Seven particles with a Coulomb-plus-linear potential: the lowest level of each permutation symmetry

Seven particles of equal mass move in the three-dimensional continuum at zero total momentum, with H = Σpᵢ²/2m + Σv(rᵢⱼ) over 21 pairs and v(r) = r − 2/r. Units are ħ = m = 1. Functions of their positions are sorted by Young diagrams, from the symmetric [7] to the antisymmetric [1,1,1,1,1,1,1]. Bound the bottom E of the spectrum for each diagram. Which orderings follow?

Bounds and ranges are rounded outwards (lower ends down, upper ends up). Gaps come from the printed numbers.

Pairs. At zero total momentum H is the sum over pairs of ap² + v with a = 2/7 (Hall–Post), so an even pair is above that operator's lowest even level, and an odd pair above its lowest odd one. These are at least −3.087 and 0.263. On average, even pairs outnumber odd ones by the diagram's content, Σ(column − row).
Stars. H is also half the sum, over each choice of a central particle, of the others moving independently around it in ap² + v with a = 1/6 (Lévy-Leblond). They must fill its levels as if each column of the diagram were one kind of fermion. Let Fₙ be the sum of the lowest n states; labels such as 1p count the levels within a partial wave. A column of length n then contributes [(7 − n)Fₙ + nFₙ₋₁]/2. The lowest states are at or above −5.754 (1s), −0.755 (1p ×3), −0.599 (2s) and 0.643 (1d ×5).
diagram | content | even, odd pairs | pairs: E ≥
[7] | 21 | 21, 0 | −64.83
[6,1] | 14 | 17.5, 3.5 | −53.11
[5,2] | 9 | 15, 6 | −44.73
[5,1,1] | 7 | 14, 7 | −41.38
[4,3] | 6 | 13.5, 7.5 | −39.71
[4,2,1] | 3 | 12, 9 | −34.68
[4,1,1,1] | 0 | 10.5, 10.5 | −29.66
[3,3,1] | 1 | 11, 10 | −31.33
[3,2,2] | −1 | 10, 11 | −27.98
[3,2,1,1] | −3 | 9, 12 | −24.63
[3,1,1,1,1] | −7 | 7, 14 | −17.93
[2,2,2,1] | −6 | 7.5, 13.5 | −19.61
[2,2,1,1,1] | −9 | 6, 15 | −14.58
[2,1,1,1,1,1] | −14 | 3.5, 17.5 | −6.21
[1,1,1,1,1,1,1] | −21 | 0, 21 | 5.52
Stars beat pairs for none of these; for [1,1,1,1,1,1,1] they give 3.5 F₆ ≥ −27.92.

Upper bounds come from one determinant for each column, a product that has exactly that symmetry because the columns fill nested sets of oscillator orbitals, the lowest being exp(−r²/2s), filled in the order x, y, z, xx, xy, xz, yy, …. With Q quanta, their internal kinetic energy is (Q + 9)/2s, and their potential energy is a sum of Talmi integrals Iₖ, the means of v in the densities r²ᵏ exp(−r²/2s). As v is concave in r², any tangent α + λr² lies above it, and that solvable problem bounds E from the same side (envelope theory). The gap to the best lower bound is relative to the trial state's kinetic energy.
diagram | Q | ⟨V⟩ | s | E ≤ | envelope: E ≤ | gap
[7] | 0 | 21I₀ | 0.0637 | −53.67 | −20.19 | 16%
[6,1] | 1 | (35/2)I₀ + (7/2)I₁ | 0.0835 | −39.42 | −11.51 | 23%
[5,2] | 2 | (59/4)I₀ + (11/2)I₁ + (3/4)I₂ | 0.105 | −28.24 | −4.39 | 31%
[5,1,1] | 2 | 14I₀ + 7I₁ | 0.106 | −27.48 | −4.39 | 27%
[4,3] | 3 | (51/4)I₀ + 6I₁ + (9/4)I₂ | 0.128 | −19.28 | 1.66 | 44%
[4,2,1] | 3 | (23/2)I₀ + (17/2)I₁ + I₂ | 0.13 | −18.12 | 1.66 | 36%
[4,1,1,1] | 3 | (21/2)I₀ + (21/2)I₁ | 0.132 | −17.20 | 1.66 | 27%
[3,3,1] | 4 | (39/4)I₀ + (17/2)I₁ + (11/4)I₂ | 0.153 | −10.48 | 6.94 | 49%
[3,2,2] | 4 | 9I₀ + 10I₁ + 2I₂ | 0.155 | −9.84 | 6.94 | 43%
[3,2,1,1] | 4 | (33/4)I₀ + (23/2)I₁ + (5/4)I₂ | 0.157 | −9.20 | 6.94 | 37%
[3,1,1,1,1] | 5 | (27/4)I₀ + (109/8)I₁ − 2I₂ + (21/8)I₃ | 0.179 | −3.21 | 11.65 | 38%
[2,2,2,1] | 5 | 6I₀ + (25/2)I₁ + (5/2)I₂ | 0.183 | −1.98 | 11.65 | 46%
[2,2,1,1,1] | 6 | (81/16)I₀ + (231/16)I₁ − (33/16)I₂ + (57/16)I₃ | 0.204 | 2.85 | 15.91 | 47%
[2,1,1,1,1,1] | 7 | (25/8)I₀ + (67/4)I₁ − (35/8)I₂ + (11/2)I₃ | 0.228 | 8.45 | 19.83 | 42%
[1,1,1,1,1,1,1] | 9 | (157/8)I₁ − (31/4)I₂ + (73/8)I₃ | 0.275 | 18.29 | 26.87 | 39%

What follows. The bounds order 57 of the 105 pairs of diagrams, through chains of these steps: [7] is below [6,1], [5,2], [5,1,1] and [4,3]; [6,1] is below [4,2,1], [4,1,1,1], [3,3,1], [3,2,2], [3,2,1,1] and [2,2,2,1]; [5,2] is below [3,2,2], [3,2,1,1], [3,1,1,1,1], [2,2,2,1] and [2,2,1,1,1]; [5,1,1] is below [3,2,1,1], [3,1,1,1,1], [2,2,2,1] and [2,2,1,1,1]; [4,3] and [4,2,1] are below [3,1,1,1,1], [2,2,1,1,1] and [2,1,1,1,1,1]; [4,1,1,1] is below [2,2,1,1,1] and [2,1,1,1,1,1]; and more. The step from [7] to [6,1] costs between 0.56 and 26.